Relaxation rate of a birth–death process with cooperatively repressed production

A count n = 0, 1, 2, … rises by one at rate b(n) = 100/(n² + 9) (cooperatively repressed production) and falls by one at rate d(n) = 0.5n + 12 min(n, 1) (decay + service). Bound the generator's gap Δ, with no cut-off on n.

Bounds are rounded outwards (lower ones down, upper ones up), and the constant B in Hardy's inequality is rounded up. Percentages come from the printed bounds.

For any observable f, the differences f(n+1) − f(n) decay under a tridiagonal matrix whose row n is −d(n), a(n) = b(n) + d(n+1), −b(n+1). Constants drop out, so its lowest level is Δ. A positive trial vector with successive ratios v(n) gives Chen's Barta-type bound Δ ≥ inf κ(n), κ = a(n) − d(n)/v(n−1) − b(n+1)v(n).
With v = 1, κ = (n⁴ + 2n³ + 19n² + 418n + 290)/[2(n² + 9)(n² + 2n + 10)] for n ≥ 1, and runs 245/18, 73/26, 2.64, 37/18, 53/34, 1.22, …. Its infimum is the limit n → ∞, so Δ ≥ 1/2.
With v = 5/4, κ = (n⁵ + 31n⁴ + 77n³ + 319n² + 2612n + 1360)/[10(n² + 9)(n² + 2n + 10)] for n ≥ 1, and runs 100/9, 44/13, 3.85, 169/45, 308/85, 3.56, …. Its least value is at n = 1, so Δ ≥ 44/13.

From π(n+1)/π(n) = b(n)/d(n+1), the equilibrium π runs 0.316, 0.280, 0.216, 0.123, 0.049, 0.013, 0.0026, …, with median 1. Hardy's inequality gives Δ ≥ 1/(4B), where B is the largest product of a tail's probability and the resistance Σ1/(πb) between it and the median. From the unrounded π, the largest on each side are 1/b(0) = 9/100 for n = 0 and 0.188 × 0.959 for n ≥ 3. So Δ ≥ 1/(4 × 0.181) ≥ 1.38.

To force κ ≥ x, take p(n) = b(n+1)v(n) from the pivots p(n) = a(n) − x − b(n)d(n)/p(n−1):
n | b | d | a | p at x = 4.5, rounded down | at 4.7, up
0 | 100/9 | 0 | 425/18 | 19.1 | 19
1 | 10 | 12.5 | 23 | 11.9 | 11.8
2 | 100/13 | 13 | 551/26 | 8.28 | 8.02
3 | 50/9 | 13.5 | 176/9 | 5.99 | 5.51
4 | 4 | 14 | 18.5 | 4.65 | 3.64
5 | 50/17 | 14.5 | 305/17 | – | 1.53
6 | 20/9 | 15 | 319/18 | – | −8.76
As p(4) ≥ (3/2)b(5), continue with v = 3/2. Then κ(5 + j) − 4.5 ≥ (j⁵ + 27j⁴ + 309j³ + 1553j² + 4020j + 4050)/[6(j² + 10j + 34)(j² + 12j + 45)] ≥ 0, so Δ ≥ 4.5. The pivot −8.76 shows that a finite block has a level at or below 4.7, so Δ ≤ 4.7.

The same two tests, with x optimized:
pivots kept | tail v | Δ ≥ | Δ ≤ | width over the best upper bound | seconds
2 | 14/9 | 4.19 | 12.2 | 174% | 0.2
3 | 3/2 | 4.498 | 7.72 | 70% | 0.2
5 | 10/7 | 4.5901 | 5.05 | 10% | 0.2
6 | 7/5 | 4.5941 | 4.73 | 3.0% | 0.2
8 | 11/8 | 4.59618 | 4.6017 | 0.12% | 0.2
9 | 11/8 | 4.59624 | 4.59699 | 0.016% | 0.2
11 | 4/3 | 4.59626 | 4.59628 | <0.001% | 0.2

So 4.59626 ≤ Δ ≤ 4.59628, a width of under 0.001% of the upper bound. Hardy reaches 30% of that bound, and v = 5/4 reaches 74%. The test function n has ⟨b⟩/Var n ≈ 8.89/1.63, about 1.19 times that bound (uncertified).